How much frustration a ferromagnet on the bilayer Cairo pentagonal lattice survives, J = (−1, J₂, −0.25, −0.25)

Spins 1/2 sit on the infinite bilayer Cairo pentagonal lattice. Its 2D cell has twelve sites (A1 to A4, B1 to B8), and B7(0,−1) is B7 shifted by (0,−1) cells. Each cell's 26 bonds form four symmetry classes:
class 1, J₁ = −1: A1–B1, A1–B2, A1–B3, A1–B7(0,−1), A2–B4, A2–B5(0,1), A2–B6, A2–B8(1,0), A3–B1(1,0), A3–B2, A3–B3(1,1), A3–B7, A4–B4, A4–B5(−1,0), A4–B6(0,−1), A4–B8 (in a layer, making separate nets)
class 2, J₂ > 0: B1–B7, B2–B3(1,0), B4–B5, B6–B8 (in a layer, making dimers)
class 3, J₃ = −0.25: A1–A4, A2–A3 (rungs, making dimers)
class 4, J₄ = −0.25: B1–B8, B2–B4, B3–B5(−1,0), B6–B7 (rungs, making dimers)
H = Σ J Sᵢ·Sⱼ counts each bond once, with ħ = 1. Bound J₂*, the largest J₂ at which the fully polarized state is a ground state.

Bounds are rounded outwards (lower ones down, upper ones up), and a tiny safety margin can shift even round values. Gaps and percentages come from the printed bounds.

Let p₁, p₂, p₃, p₄ average the singlet projector Π = 1/4 − S·S by class. A cell's energy exceeds the polarized state's by 16p₁ − 4J₂p₂ + 0.5 p₃ + p₄. Three spins obey aΠ₁₂ + bΠ₂₃ ≥ Π₁₃/(1/a + 1/b) for a, b > 0, like conductances in series. The path B1–A3(−1,0)–B3(0,1)–A1(0,1)–B7 spans a class-2 bond. Sharing each ferromagnetic coupling among that path's symmetry copies gives 1 to each of its four class-1 bonds. So J₂* ≥ 1/(4 × 1) = 1/4.

To test a magnon, tilt the spins by small angles proportional to u = −1, −1, −1, −1, 0, −2, −2, −2, 2, 0, 0, 0 on A1, A2, A3, A4, B1, B2, B3, B4, B5, B6, B7, B8, changing sign with each step along the first or second axis. A bond's Π is then proportional to (Δu)², and by class Σ(Δu)² is 16 × 1² = 16, 2 × 4² = 32, 0 and 0. So J₂* ≤ 16/32 = 1/2 = 0.5.

Each of these optimized states lies below the polarized one for J₂ over its entry, by interval arithmetic.
state | J₂* ≤
24 unentangled spins, repeated by (1,1) (1,−1), with p₂ = 0.24 | 0.536
two 12-site clusters, repeated by (1,1) (1,−1), with p₂ = 0.69 | 0.489
two 12-site clusters joined by six 4-site gates, repeated by (1,1) (1,−1), with p₂ = 0.71 | 0.475
A search for compact bound states of two, three or four magnons found none that beats one magnon.

Spread the coefficients of 16p₁ − 4J₂p₂ + 0.5 p₃ + p₄ over a cluster to make an operator W, perhaps with added terms whose weights cancel over equivalent places. If W ≥ 0, then summing its symmetry copies shows that no state lies below the polarized one, so J₂* ≥ J₂. Here are five of 35 clusters tried with tuned weights, each the best trade-off of bound and simplicity in its size range, except IV, picked as a weaker contrast:
I, B1 with three of its four neighbours and four further sites: B1, B8, A1, A3(−1,0), A4, A2(−1,0), B3, B2(−1,0)
II, a pentagon with seven of its twelve neighbours: A1, B1, B7, A3, B2, B4, A2, A4, A1(0,1), A3(−1,0), B3, B3(1,1)
III, B1 with its four neighbours and eight further sites: B1, B7, B8, A1, A3(−1,0), A4, A2(−1,0), B2, B3(0,1), A3, A1(0,1), B3, B2(−1,0)
IV, a pentagon with eight of its twelve neighbours: A1, B1, B7, A3, B2, B6, B8, A2, A4, B3, B3(1,1), B1(1,0), B7(0,−1)
V, B1 with its four neighbours and nine further sites: B1, B7, B8, B6, A1, A3(−1,0), A4, A2(−1,0), B2, B3(0,1), A3, A1(0,1), B3, B2(−1,0)
The table has the best J₂ at which a search by Newton's method certified each, to 0.001, with the number of free weights in brackets.
cluster | sites | equal weights | tuned weights | added pair terms | added four-site terms | gap relative to 0.475 | seconds
I | 8 | 0.173 | 0.249 (2) | 0.249 (5) | 0.249 (13) | 48% | 0.6
II | 12 | 0.106 | 0.249 (4) | 0.370 (14) | not run | 22% | 5
III | 13 | 0.199 | 0.307 (6) | 0.389 (21) | not run | 18% | 10
IV | 13 | 0.085 | 0.249 (5) | 0.249 (17) | not run | 48% | 8
V | 14 | 0.155 | 0.310 (8) | 0.393 (28) | not run | 17% | 21

At J₂ = 0.3, number the sites of III from 1 to 13 and share out these weights evenly:
Π, class 1, total 16: 4.5 over 1–4, 1–5; 2.7 over 2–10, 2–11; 0 over 3–6, 3–7; 2.6 over 4–8, 5–9; 3.6 over 4–12, 5–13; 2.6 over 8–10, 9–11
Π, class 2, total −1.2: −0.7 over 1–2; −0.5 over 12–13
Π, class 3, total 0.5: 0.5 over 4–6, 5–7
Π, class 4, total 1: 1 over 1–3
Interval Cholesky factorization proves W ≥ 0.012 outside the polarized multiplet, where it vanishes, so J₂* ≥ 0.3. The table's 0.307 comes from a separate certificate at that J₂, with the weights tuned to seven decimals.

The best lower bound is the table's entry for V with added pair terms, whose certificate isn't printed. So 0.393 ≤ J₂* ≤ 0.475. Cluster V closes 64% of the distance from 0.25 to 0.475. The softest single magnon found would put the threshold at 0.500, which the state of two 12-site clusters joined by six 4-site gates proves too high by at least 0.025.